The low levels of Li₈HeH₈³³⁺ as a centred cube with a larger concentric cube

Nucleus 1 (charge 2) is at the origin; nuclei 2–9 (charge 3) are 0.4 from the origin along (±1,±1,±1); nuclei 10–17 (charge 1) are 0.8 from the origin along (±1,±1,±1). They are held fixed. An electron in ℝ³, at distances r₁, …, r₁₇ from them, has H = −½Δ − 2/r₁ − 3/r₂ − … − 3/r₉ − 1/r₁₀ − … − 1/r₁₇ in atomic units. Which levels lie below −36.125, and in what order?

Bounds are rounded outwards (lower ones down, upper ones up). Gaps come from the printed bounds.

The point group Oh makes the sites within {2–9} and {10–17} equivalent. Its 10 symmetry sectors are named here by a function that belongs to each, about the centroid, (s) being the invariant one; (x²−y²) is 2-fold, and (x,y,z) and (xy) are 3-fold. The second level of (s) is called 2(s). One s orbital on each of the 17 sites spans 3×(s), 2×(x,y,z), 2×(xy) and 2×(xyz).

The table gives the distances Rᵢⱼ and, from their unrounded values, the potential of the other charges Zⱼ and ⟨H⟩ (rounded up) in each nucleus's own 1s orbital.
site | to 1 | to 2–9 | to 10–17 | Σ Zⱼ/Rᵢⱼ | 1s energy
1 | – | 0.4 (×8) | 0.8 (×8) | 70.0 | −49.1
2 | 0.4 | 0.462 (×3), 0.653 (×3), 0.8 | 0.4, 0.766 (×3), 1.01 (×3), 1.2 | 52.2 | −51.2
10 | 0.8 | 0.4, 0.766 (×3), 1.01 (×3), 1.2 | 0.924 (×3), 1.31 (×3), 1.6 | 39.4 | −25.4

By Birman–Schwinger, the levels below −(8.5)²/2 are as many as the eigenvalues above 8.5 of Σ ZᵢPᵢₙ/n, where Zᵢ is site i's charge and Pᵢₙ projects on its shell n of Sturmians (hydrogen orbitals with exponent 8.5) in the inner product of −½Δ + 36.125. Past shell N, replacing 1/n by 0 can only lower that count, and by 1/(N+1) only raise it. The larger count is finite once 34/(N+1) < 8.5, from N = 4 on. Interval arithmetic gives these numbers of levels in each sector, and of states in all:
N | (s) | (x,y,z) | (xy) | (x²−y²) | others | states | time
2 | ≥0 | ≥0 | ≥0 | ≥0 | ≥0 | ≥0 | 10 ms
3 | ≥1 | ≥0 | ≥0 | ≥0 | ≥0 | ≥1 | 20 ms
4 | 1–2 | 1–3 | 0–1 | 0–1 | 0–1 | 4–17 | 80 ms
6 | 2 | 1 | 1 | 0–1 | 0 | 8–10 | 0.1 s
8 | 2 | 1 | 1 | 1 | 0 | 10 | 0.2 s
So exactly 10 states, not counting spin, lie below −36.125.

Moving the exponent from 8.5 until a count changes encloses each level E.
level | N=4 (0.1 s) | N=8 (0.2 s) | N=13 (1.9 s) | functions | last gap/(−E)
1(s) | [−68.3, −57.6] | [−66.43, −66.21] | [−66.381, −66.340] | 409 | 0.06%
2(s) | [−46.1, −29.6] | [−42.30, −41.67] | [−42.220, −42.183] | 409 | 0.09%
1(x,y,z) | [−56.7, −42.1] | [−53.54, −53.03] | [−53.443, −53.375] | 978 | 0.1%
1(xy) | [−48.5, −27.4] | [−43.1, −42.0] | [−42.91, −42.79] | 966 | 0.3%
1(x²−y²) | [−41.6, −25.0] | [−38.34, −37.83] | [−38.298, −38.284] | 585 | 0.04%
Of 9 pairs of levels in different sectors, these columns order 4, 8 and 9. N = 13 proves 1(s) < 1(x,y,z) < 1(xy) < 2(s) < 1(x²−y²).

The first excitation, to 1(x,y,z), costs between 12.8 and 13.1.

With all lengths times 0.5, N = 13 gives 1(s) in [−116.414, −116.382], 1(x,y,z) in [−82.365, −82.326], 1(xy) in [−56.256, −56.214], 2(s) in [−60.755, −60.741] and 1(x²−y²) in [−51.7406, −51.7339]. So on the way 1(xy) crosses 2(s).